Sums of squares for the J₁–J₂ XX chain

Each site n ∈ ℤ has a spin ½, with Pauli matrices Xₙ, Yₙ, Zₙ, and

H = Σₙ [XₙXₙ₊₁ + YₙYₙ₊₁ + 0.5 (XₙXₙ₊₂ + YₙYₙ₊₂)].

Bound the ground-state energy per site, e, by writing H as a constant plus squares.

Bounds are rounded outwards (lower ones down, upper ones up). Gaps come from the printed numbers.

Term by term, e ≥ −3. Anticommuting terms do better: (X₁X₂ + Y₂Y₃)² = 2 and (0.5X₁X₃ + 0.5Y₃Y₅)² = 0.5, so e ≥ −√2 − √0.5 ≥ −2.122.

A square A†A has a nonnegative mean, and a Pauli string's lies in [−1, 1]. Write ≃ for equality once summed over translates.
A = 1 + X₁X₂ + X₂X₃ + X₁X₃ has A†A = 4 + 4X₁X₂ + 4X₂X₃ + 4X₁X₃ ≃ 4 + 8X₁X₂ + 4X₁X₃.
B = 1 + Y₁Y₂ + Y₂Y₃ + Y₁Y₃ has B†B = 4 + 4Y₁Y₂ + 4Y₂Y₃ + 4Y₁Y₃ ≃ 4 + 8Y₁Y₂ + 4Y₁Y₃.
The summand of H is then ≃ 0.125 A†A + 0.125 B†B − 1, so e ≥ −1.

Matrix-product states of bond dimension χ give e ≤ −0.999999 (χ = 2 to 32). So the certificate is tight to 0.000001. The best product state found has −0.750000, which puts the correlation energy at about 0.249999. Gaps to −0.999999 below are fractions of that.

A semidefinite program finds the best squares built from all strings, of limited length, in a window of sites, with leftover terms of H bounded by their size:

most factors | most sites spanned | window | strings | e ≥ | gap | time
1 | 1 | 4 | 13 | −1.50001 | 200% | 0.02 s
1 | 1 | 12 | 37 | −1.50001 | 200% | 0.02 s
2 | 2 | 4 | 40 | −1.286 | 114% | 0.02 s
2 | 2 | 10 | 112 | −1.245 | 98% | 0.06 s
2 | 3 | 6 | 100 | −1.000001 | 0.00080% | 0.06 s

So −1 ≤ e ≤ −0.999999. The row (2, 3, 6) falls from −1.000001 to −1.038 when the squares may not use the identity anywhere, −1.025 without XₙXₙ₊₁, −1.025 without YₙYₙ₊₁, −1.024 without XₙXₙ₊₂ and −1.024 without YₙYₙ₊₂. Dropping ZₙZₙ₊₁, ZₙZₙ₊₂ or XₙYₙ₊₁ alone costs at most 0.000001. Other strings, which it uses no more than these, were not tested.

uncertified mean | best row's optimum | trial state
XₙXₙ₊₁ | −0.431 | −0.500
YₙYₙ₊₁ | −0.431 | −0.500
XₙXₙ₊₂ | −0.137 | 0.000
YₙYₙ₊₂ | −0.137 | 0.000